# Squares built from the electrons' equations of motion: the π electrons of 1-azabutadiene with its C1–C2 bond stretched to 1.85 Å

1-azabutadiene (C₃H₅N, SMILES C=CC=N, with its heavy atoms numbered from the left), with its C1–C2 bond stretched from 1.33 to 1.85 Å. Bond lengths in Å: C3–N 1.26. We keep 4 electrons in 4 atom-centred combinations of RHF/6-31G orbitals, and freeze the other 26. They are 1 = p(C1), 2 = p(C2), 3 = p(C3), 4 = p(N). Only the Coulomb integrals (pp|qq) are kept, and the mean field of the others is included in h.

H = Σ h_pq E_pq + ½ Σ (pq|rs) (E_pq E_rs − δ_qr E_ps), where E_pq = a†_p↑ a_q↑ + a†_p↓ a_q↓. It is defined by these rounded integrals, in units of 10 millihartree, with h_pq = h_qp and (pq|rs) = (qp|rs) = (rs|pq). Any others are zero.
h11 = −93, h22 = −116, h33 = −123, h44 = −121, h12 = −7, h14 = 1, h23 = −13, h24 = 2, h34 = −17
(11|11) = 57, (11|22) = 27, (11|33) = 18, (11|44) = 13, (22|22) = 59, (22|33) = 31, (22|44) = 20, (33|33) = 63, (33|44) = 35, (44|44) = 72

Proved bounds are rounded outwards, and the gaps between them come from the printed numbers. Means, estimates and other approximate numbers below are rounded one at a time, so a list of them can miss its exact total in the last digit, and one that shows as zero may just be small. The bounds and gains that are used to compare choices come from unrounded coefficients, so a proof with rounded ones can differ from them. Choices that are combined are tuned again together, so their gains do not simply add.

The aim is to bound the lowest energy E of 4 electrons from below, with one pair of squares for each spin orbital. Write a1 = a_1↑, s1↓ = 2 a†_1↓ a_1↓ − 1, z1 = E_11 − 1, T12 = E_12 + E_21 and |A|² = A†A. In these terms,
H = −309 − 6.5 z1 − 8.5 z2 − 7.5 z3 − 17 z4 − 7 T12 + T14 − 13 T23 + 2 T24 − 17 T34 + 28.5 z1² + 29.5 z2² + 31.5 z3² + 36 z4² + 27 z1 z2 + 18 z1 z3 + 13 z1 z4 + 31 z2 z3 + 20 z2 z4 + 35 z3 z4

## A trial state

For an upper bound use a Gutzwiller state ψ. Start from the determinant with these molecular orbitals, given as unnormalized combinations of orbitals 1 to 4:
two electrons in each of (−2, 1, 6, 10) and (20, 13, 5, 0)
Expand it in occupations of the original orbitals, and multiply each term by g_p for every doubly occupied p, with g = (0.2, 0.75, 0.9, 0.45).
Summing exactly over its determinants gives, after rounding,
⟨z⟩ ≈ (−0.05, 0.01, −0.06, 0.10), with the variances (0.14, 0.21, 0.33, 0.29)
⟨T12⟩ ≈ 1.28, ⟨T14⟩ ≈ −0.47, ⟨T23⟩ ≈ 0.71, ⟨T24⟩ ≈ −0.10, ⟨T34⟩ ≈ 1.69
and E ≤ −341.18.

## The squares

The commutator [a_p, H] is a sum of hops h_pq a_q, plus a_p times the potential of the other electrons. Take an operator of that form, with adjustable coefficients:
B_p = (φ_p + Δ_p s_p↓) a_p + Σ f_pq a_q, with φ_p = v_p + Σ Λ_pq z_q, and both sums over q ≠ p.
If B_p were exactly [a_p, H − μN], and removing an electron from p and adding one to it each cost a sharp energy w, measured from the chemical potential μ, then w a_p + B_p and w a_p† − B_p† would both annihilate the ground state. Scaling w and B_p together only changes the weight of their squares, so our w needn't be that energy. So let G_p be (|w a_p + B_p|² + |w a_p† − B_p†|²)/4w, plus the same with the spins exchanged. Its terms with six fermion operators cancel, and expanding gives
G_p = w/2 + ½ Σ f_pq (1 − Λ_pq/2w) T_pq + Δ_p (2 z_p² − 1) + (1 + Δ_p/w) φ_p z_p + (Σ f_pq² + Δ_p² + φ_p²)/2w ≥ 0.
We allow an f_pq only where h_pq isn't zero. Then f_pq + f_qp ≈ 2 h_pq would pay for a whole hop, though it is usually best to pay for only part. Each Δ_p takes 2 Δ_p z_p² out of the repulsion, and the constant is least when w² ≈ Σ f_pq² + Δ_p² + v_p². Whatever hopping is left over can still be bounded by filling levels, and whatever repulsion is left over can be dropped, so long as it stays positive.

## Using only each orbital's own repulsion

Begin with every Λ = 0. For charges that add up to zero, the repulsion is at least about 12.3 Σ z², so equal Δ could be at most about 6.2. Tuning all the coefficients numerically, and keeping the best of five attempts after rounding, gives
w1 = 15, B1 = (2.6 + 11.9 s1↓) a1 − 8.9 a2 + 2.5 a4
w2 = 4.6, B2 = (−0.1 + 2.5 s2↓) a2 − 2.7 a1 − 2.7 a3 + 0.5 a4
w3 = 24.9, B3 = (2 + 7.5 s3↓) a3 − 14.6 a2 − 18.7 a4
w4 = 10, B4 = (−2.4 + 6.2 s4↓) a4 + 1.7 a1 + 1.1 a2 − 7.5 a3

Expanded and rounded, without the terms that round to zero, these give
G1 ≈ 3.4 + 4.7 z1 − 4.5 T12 + 1.3 T14 + 23.8 z1²
G2 ≈ 2.1 − 0.2 z2 − 1.4 T12 − 1.4 T23 + 0.3 T24 + 5 z2²
G3 ≈ 17.5 + 2.6 z3 − 7.3 T23 − 9.4 T34 + 15 z3²
G4 ≈ 4 − 3.9 z4 + 0.9 T14 + 0.6 T24 − 3.8 T34 + 12.4 z4²

What the unrounded G leave is
H − Σ G ≈ −336 − 11.2 z1 − 8.3 z2 − 10.1 z3 − 13.1 z4 − 1.2 T12 − 1.1 T14 − 4.4 T23 + 1.2 T24 − 3.9 T34 + 4.7 z1² + 24.5 z2² + 16.5 z3² + 23.6 z4² + 27 z1 z2 + 18 z1 z3 + 13 z1 z4 + 31 z2 z3 + 20 z2 z4 + 35 z3 z4
Exact elimination shows that its quadratic part W(z), before rounding, is nonnegative for charges that add up to zero, so we can drop the square W(z − m), with the tuned centre m = (0, −0.06, −0.04, 0.1), which has the same sum as z. With the unrounded coefficients, that leaves a constant of at least −292.64 and a matrix of terms in the E_pq whose eigenvalues, rounded down, are −15.88, −12, −11.98 and −3.66. Filling the lowest gives E ≥ −292.64 − 2·15.88 − 2·12 = −348.4.

The lower bound is at most 7.22 below the upper bound. Evaluating each nonnegative part in ψ shows where that slack lies.

| part | slack |
| --- | --- |
| G1 | 0.32 |
| G2 | 0.42 |
| G3 | 1.37 |
| G4 | 0.56 |
| the dropped square W(z − m) | 3.10 |
| the one-electron part, above its minimum | 1.45 |

## Adding the other orbitals' charges

The Δ are limited by the patterns of charges on which W nearly vanishes, and it is smallest on about (1.0, −0.6, −0.3, −0.1). These squares make each charge fluctuate, but say nothing about how different charges are correlated, so the bound acts as if they fluctuated together in the cheapest way. A term Λ_pq lets G_p limit the covariance of z_p and z_q, so it should help most where the covariance that the bound assumes is furthest from that in ψ. The table has every pair. The last column is the gain from allowing that pair's two Λ (computed, allowing several squares for each orbital, and not proved).

| pair | covariance that the bound assumes | in ψ | gain |
| --- | --- | --- | --- |
| 1–2 | −0.15 | −0.12 | 0.89 |
| 1–3 | 0.18 | −0.01 | 1.14 |
| 1–4 | −0.14 | −0.01 | 0.80 |
| 2–3 | −0.28 | −0.07 | 1.02 |
| 2–4 | 0.20 | −0.02 | 1.33 |
| 3–4 | −0.25 | −0.26 | 1.15 |

A pair can help with others though not alone, so we start from all those in the table, and leave out each in turn, smallest gain first, if 90% of their combined gain remains. With several squares still allowed, all the pairs in the table would together gain about 2.08, and 2–4 and 3–4 alone give 1.98 of that. Tuning again as before, with just one G for each orbital, gives
w1 = 13.3, B1 = (2 + 10.8 s1↓) a1 − 7.6 a2 + 1.5 a4
w2 = 7.9, B2 = (0.3 + 4.5 s2↓ − 2.7 z4) a2 − 4.5 a1 − 4.5 a3 + 0.8 a4
w3 = 27.4, B3 = (2.2 + 9.4 s3↓ + 3.5 z4) a3 − 15.7 a2 − 19.3 a4
w4 = 20.9, B4 = (−4.6 + 14.5 s4↓ − 1.3 z2 + 7.6 z3) a4 + 2.3 a1 + 1.9 a2 − 12.9 a3

Expanded and rounded, without the terms that round to zero, these give
G1 ≈ 2.6 + 3.6 z1 − 3.8 T12 + 0.8 T14 + 21.6 z1²
G2 ≈ 3.3 + 0.5 z2 − 0.1 z4 − 2.3 T12 − 2.3 T23 + 0.5 T24 + 9 z2² + 0.5 z4² − 4.2 z2 z4
G3 ≈ 17.3 + 3 z3 + 0.3 z4 − 7.9 T23 − 9 T34 + 18.8 z3² + 0.2 z4² + 4.7 z3 z4
G4 ≈ 5.7 + 0.3 z2 − 1.7 z3 − 7.8 z4 + 1.2 T14 + T24 − 5.3 T34 + 1.4 z3² + 29 z4² − 0.5 z2 z3 − 2.2 z2 z4 + 12.9 z3 z4

What the unrounded G leave is
H − Σ G ≈ −338 − 10.1 z1 − 9.3 z2 − 8.8 z3 − 9.4 z4 − T12 − 0.9 T14 − 2.9 T23 + 0.6 T24 − 2.7 T34 + 6.9 z1² + 20.5 z2² + 11.3 z3² + 6.3 z4² + 27 z1 z2 + 18 z1 z3 + 13 z1 z4 + 31.5 z2 z3 + 26.4 z2 z4 + 17.4 z3 z4
Exact elimination shows that its quadratic part W(z), before rounding, is nonnegative for charges that add up to zero, so we can drop the square W(z − m), with the tuned centre m = (0.3, −0.05, −0.01, −0.24), which has the same sum as z. With the unrounded coefficients, that leaves a constant of at least −298.1 and a matrix of terms in the E_pq whose eigenvalues, rounded down, are −13.63, −10.51, −10.49 and −5.26. Filling the lowest gives E ≥ −298.1 − 2·13.63 − 2·10.51 = −346.38.

The lower bound is at most 5.20 below the upper bound. Evaluating each nonnegative part in ψ shows where that slack lies.

| part | slack |
| --- | --- |
| G1 | 0.38 |
| G2 | 0.90 |
| G3 | 1.47 |
| G4 | 1.33 |
| the dropped square W(z − m) | 0.16 |
| the one-electron part, above its minimum | 0.96 |

## Result

So −346.38 ≤ E ≤ −341.18 is proved for this Hamiltonian. The window is 5.20 wide (about 52 millihartree). Diagonalizing in floating point gives E ≈ −341.50, which isn't part of the proof.

# The same method for the π electrons of para-benzyne with its C6–H10 bond stretched to 1.85 Å

para-benzyne (C₆H₄, SMILES [c]1cc[c]cc1, with its heavy atoms numbered from the left), with its C6–H10 bond stretched from 1.08 to 1.85 Å. Bond lengths in Å: C1–C2, C3–C4, C4–C5, C1–C6 1.34; C2–C3, C5–C6 1.45. We keep 6 electrons in 6 atom-centred combinations of RHF/6-31G orbitals, and freeze the other 34. They are 1 = p(C1), 2 = p(C2), 3 = p(C3), 4 = p(C4), 5 = p(C5), 6 = p(C6). Only the Coulomb integrals (pp|qq) are kept, and the mean field of the others is included in h. Off-diagonal elements of h that are smaller than 20 millihartree are dropped.

H = Σ h_pq E_pq + ½ Σ (pq|rs) (E_pq E_rs − δ_qr E_ps), where E_pq = a†_p↑ a_q↑ + a†_p↓ a_q↓. It is defined by these rounded integrals, in units of 5 millihartree, with h_pq = h_qp and (pq|rs) = (qp|rs) = (rs|pq). Any others are zero.
h11 = −324, h22 = −329, h33 = −329, h44 = −326, h55 = −330, h66 = −329, h12 = −31, h16 = −31, h23 = −26, h34 = −31, h45 = −31, h56 = −26
(11|11) = 129, (11|22) = 67, (11|33) = 41, (11|44) = 37, (11|55) = 41, (11|66) = 67, (22|22) = 126, (22|33) = 63, (22|44) = 41, (22|55) = 36, (22|66) = 41, (33|33) = 126, (33|44) = 67, (33|55) = 41, (33|66) = 36, (44|44) = 129, (44|55) = 67, (44|66) = 41, (55|55) = 126, (55|66) = 63, (66|66) = 127

The aim is to bound the lowest energy E of 6 electrons from below, with one pair of squares for each spin orbital. Write a1 = a_1↑, s1↓ = 2 a†_1↓ a_1↓ − 1, z1 = E_11 − 1, T12 = E_12 + E_21 and |A|² = A†A. In these terms,
H = −1218 − 6.5 z1 − 18 z2 − 18 z3 − 8.5 z4 − 19 z5 − 17.5 z6 − 31 T12 − 31 T16 − 26 T23 − 31 T34 − 31 T45 − 26 T56 + 64.5 z1² + 63 z2² + 63 z3² + 64.5 z4² + 63 z5² + 63.5 z6² + 67 z1 z2 + 41 z1 z3 + 37 z1 z4 + 41 z1 z5 + 67 z1 z6 + 63 z2 z3 + 41 z2 z4 + 36 z2 z5 + 41 z2 z6 + 67 z3 z4 + 41 z3 z5 + 36 z3 z6 + 67 z4 z5 + 41 z4 z6 + 63 z5 z6

## A trial state

For an upper bound use a Gutzwiller state ψ. Start from the determinant with these molecular orbitals, given as unnormalized combinations of orbitals 1 to 6:
two electrons in each of (−14, −1, 39, 50, 39, −1), (30, 50, 31, 0, −18, 2) and (30, 2, −18, −1, 31, 50)
Expand it in occupations of the original orbitals, and multiply each term by g_p for every doubly occupied p, with g = (0.75, 0.65, 0.65, 0.75, 0.65, 0.65).
Summing exactly over its determinants gives, after rounding,
⟨z⟩ ≈ (−0.07, 0.03, 0.03, −0.05, 0.04, 0.03), with the variances (0.38, 0.36, 0.36, 0.38, 0.36, 0.36)
⟨T12⟩ ≈ 1.30, ⟨T16⟩ ≈ 1.29, ⟨T23⟩ ≈ 1.18, ⟨T34⟩ ≈ 1.31, ⟨T45⟩ ≈ 1.29, ⟨T56⟩ ≈ 1.19
and E ≤ −1367.67.

## Using only each orbital's own repulsion

Begin with every Λ = 0. For charges that add up to zero, the repulsion is at least about 20.7 Σ z², so equal Δ could be at most about 10.4. Tuning all the coefficients numerically, and keeping the best of five attempts after rounding, gives
w1 = 63.9, B1 = (6.6 + 18.4 s1↓) a1 − 43.1 a2 − 43.1 a6
w2 = 5.1, B2 = (−0.3 + 1.8 s2↓) a2 − 3.4 a1 − 3.3 a3
w3 = 51, B3 = (−2.3 + 18.4 s3↓) a3 − 32.8 a2 − 34.4 a4
w4 = 9.3, B4 = (0.9 + 2.7 s4↓) a4 − 6.3 a3 − 6.3 a5
w5 = 51.3, B5 = (−3 + 18.4 s5↓) a5 − 34.7 a4 − 33 a6
w6 = 5.6, B6 = (−0.3 + 2 s6↓) a6 − 3.8 a1 − 3.6 a5

Expanded and rounded, without the terms that round to zero, these give
G1 ≈ 45.6 + 8.5 z1 − 21.6 T12 − 21.6 T16 + 36.8 z1²
G2 ≈ 3.3 − 0.4 z2 − 1.7 T12 − 1.7 T23 + 3.6 z2²
G3 ≈ 32.6 − 3.1 z3 − 16.4 T23 − 17.2 T34 + 36.8 z3²
G4 ≈ 6.7 + 1.2 z4 − 3.2 T34 − 3.2 T45 + 5.4 z4²
G5 ≈ 33 − 4.1 z5 − 17.4 T45 − 16.5 T56 + 36.8 z5²
G6 ≈ 3.6 − 0.4 z6 − 1.9 T16 − 1.8 T56 + 4 z6²

What the unrounded G leave is
H − Σ G ≈ −1342.8 − 15 z1 − 17.6 z2 − 14.9 z3 − 9.7 z4 − 14.9 z5 − 17.1 z6 − 7.8 T12 − 7.6 T16 − 8 T23 − 10.7 T34 − 10.5 T45 − 7.7 T56 + 27.7 z1² + 59.4 z2² + 26.2 z3² + 59.1 z4² + 26.2 z5² + 59.5 z6² + 67 z1 z2 + 41 z1 z3 + 37 z1 z4 + 41 z1 z5 + 67 z1 z6 + 63 z2 z3 + 41 z2 z4 + 36 z2 z5 + 41 z2 z6 + 67 z3 z4 + 41 z3 z5 + 36 z3 z6 + 67 z4 z5 + 41 z4 z6 + 63 z5 z6
Exact elimination shows that its quadratic part W(z), before rounding, is nonnegative for charges that add up to zero, so we can drop the square W(z − m), with the tuned centre m = (−0.07, 0.04, 0.04, −0.08, 0.04, 0.03), which has the same sum as z. With the unrounded coefficients, that leaves a constant of at least −1252.18 and a matrix of terms in the E_pq whose eigenvalues, rounded down, are −32.95, −23.68, −23.57, −8.03, −5.43 and 2.93. Filling the lowest gives E ≥ −1252.18 − 2·32.95 − 2·23.68 − 2·23.57 = −1412.58.

The lower bound is at most 44.91 below the upper bound.

| part | slack |
| --- | --- |
| G1 | 3.34 |
| G2 | 0.41 |
| G3 | 3.95 |
| G4 | 0.49 |
| G5 | 4.11 |
| G6 | 0.44 |
| the dropped square W(z − m) | 28.57 |
| the one-electron part, above its minimum | 3.58 |
| rounding of the total and of the rows above | 0.02 |

## Adding the other orbitals' charges

The Δ are limited by the patterns of charges on which W nearly vanishes, and it is smallest on about (−0.2, −0.4, 1.0, −0.9, 1.0, −0.4). The table has the ten pairs with the largest (pp|qq) + |h_pq|, and we try no others. The last column is the gain from allowing that pair's two Λ (computed, allowing several squares for each orbital, and not proved).

| pair | covariance that the bound assumes | in ψ | gain |
| --- | --- | --- | --- |
| 1–2 | −0.34 | −0.16 | 4.34 |
| 1–3 | 0.34 | −0.02 | 5.24 |
| 1–5 | 0.34 | −0.02 | 5.23 |
| 1–6 | −0.34 | −0.16 | 4.34 |
| 2–3 | −0.32 | −0.12 | 3.94 |
| 2–4 | 0.34 | −0.02 | 5.24 |
| 2–6 | 0.32 | −0.02 | 5.77 |
| 3–4 | −0.34 | −0.16 | 4.35 |
| 4–5 | −0.34 | −0.15 | 4.35 |
| 5–6 | −0.32 | −0.12 | 3.95 |

A pair can help with others though not alone, so we start from all those in the table, and leave out each in turn, smallest gain first, if 90% of their combined gain remains. With several squares still allowed, all the pairs in the table would together gain about 18.11, and 1–2, 1–5, 1–6, 2–4, 2–6, 4–5 and 5–6 alone give 17.04 of that. Tuning again as before, with just one G for each orbital, gives
w1 = 71.9, B1 = (7.5 + 26.8 s1↓ + 10.5 z2 + 12.3 z5 + 22.9 z6) a1 − 44.7 a2 − 40.6 a6
w2 = 41.3, B2 = (−2.3 + 16.9 s2↓ + 12.4 z1 − 8.7 z4 + 0.7 z6) a2 − 23.6 a1 − 26.5 a3
w3 = 37.9, B3 = (−2.1 + 13.8 s3↓) a3 − 24.3 a2 − 25.6 a4
w4 = 51.5, B4 = (5.6 + 14.3 s4↓ − 4.8 z2 + 1.1 z5) a4 − 34.7 a3 − 34.6 a5
w5 = 56.6, B5 = (−3.3 + 27.7 s5↓ + 6.6 z1 + 18.9 z4 + 26.2 z6) a5 − 32 a4 − 27.4 a6
w6 = 58.1, B6 = (−2.2 + 26.5 s6↓ + 17.8 z1 + 5.7 z2 + 9.4 z5) a6 − 33 a1 − 33.6 a5

Expanded and rounded, without the terms that round to zero, these give
G1 ≈ 39.9 + 10.3 z1 + 1.1 z2 + 1.3 z5 + 2.4 z6 − 20.7 T12 − 17.1 T16 + 53.6 z1² + 0.8 z2² + 1.1 z5² + 3.6 z6² + 14.4 z1 z2 + 16.9 z1 z5 + 31.4 z1 z6 + 1.8 z2 z5 + 3.3 z2 z6 + 3.9 z5 z6
G2 ≈ 22.5 − 0.7 z1 − 3.2 z2 + 0.5 z4 − 10 T12 − 13.3 T23 + 1.9 z1² + 33.8 z2² + 0.9 z4² + 17.5 z1 z2 − 2.6 z1 z4 + 0.2 z1 z6 − 12.3 z2 z4 + z2 z6 − 0.1 z4 z6
G3 ≈ 24.2 − 2.9 z3 − 12.2 T23 − 12.8 T34 + 27.6 z3²
G4 ≈ 37.1 − 0.5 z2 + 7.2 z4 + 0.1 z5 − 17.4 T34 − 17.1 T45 + 0.2 z2² + 28.6 z4² − 6.1 z2 z4 − 0.1 z2 z5 + 1.4 z4 z5
G5 ≈ 23.2 − 0.4 z1 − 1.1 z4 − 4.9 z5 − 1.5 z6 − 13.3 T45 − 10.5 T56 + 0.4 z1² + 3.2 z4² + 55.4 z5² + 6.1 z6² + 2.2 z1 z4 + 9.8 z1 z5 + 3.1 z1 z6 + 28.1 z4 z5 + 8.7 z4 z6 + 39 z5 z6
G6 ≈ 27.7 − 0.7 z1 − 0.2 z2 − 0.4 z5 − 3.2 z6 − 14 T16 − 15.4 T56 + 2.7 z1² + 0.3 z2² + 0.8 z5² + 53 z6² + 1.7 z1 z2 + 2.9 z1 z5 + 25.9 z1 z6 + 0.9 z2 z5 + 8.3 z2 z6 + 13.7 z5 z6

What the unrounded G leave is
H − Σ G ≈ −1392.5 − 15 z1 − 15.1 z2 − 15.1 z3 − 15 z4 − 15.1 z5 − 15.1 z6 − 0.3 T12 − 0.6 T23 − 0.9 T34 − 0.6 T45 + 5.9 z1² + 27.9 z2² + 35.4 z3² + 31.8 z4² + 5.8 z5² + 0.8 z6² + 33.4 z1 z2 + 41 z1 z3 + 37.4 z1 z4 + 11.4 z1 z5 + 6.4 z1 z6 + 63 z2 z3 + 59.4 z2 z4 + 33.4 z2 z5 + 28.4 z2 z6 + 67 z3 z4 + 41 z3 z5 + 36 z3 z6 + 37.4 z4 z5 + 32.4 z4 z6 + 6.4 z5 z6
Exact elimination shows that its quadratic part W(z), before rounding, is nonnegative for charges that add up to zero, so we can drop the square W(z − m), with the tuned centre m = (−0.09, −0.01, 0.02, −0.05, 0.05, 0.08), which has the same sum as z. With the unrounded coefficients, that leaves a constant of at least −1293.91 and a matrix of terms in the E_pq whose eigenvalues, rounded down, are −17.58, −16.81, −16.45, −16.42, −16.07 and −15.28. Filling the lowest gives E ≥ −1293.91 − 2·17.58 − 2·16.81 − 2·16.45 = −1395.59.

The lower bound is at most 27.92 below the upper bound.

| part | slack |
| --- | --- |
| G1 | 4.74 |
| G2 | 4.58 |
| G3 | 2.95 |
| G4 | 2.95 |
| G5 | 6.71 |
| G6 | 5.43 |
| the dropped square W(z − m) | 0.32 |
| the one-electron part, above its minimum | 0.24 |

## Result

So −1395.59 ≤ E ≤ −1367.67 is proved for this Hamiltonian. The window is 27.92 wide (about 140 millihartree). Diagonalizing in floating point gives E ≈ −1371.75, which isn't part of the proof.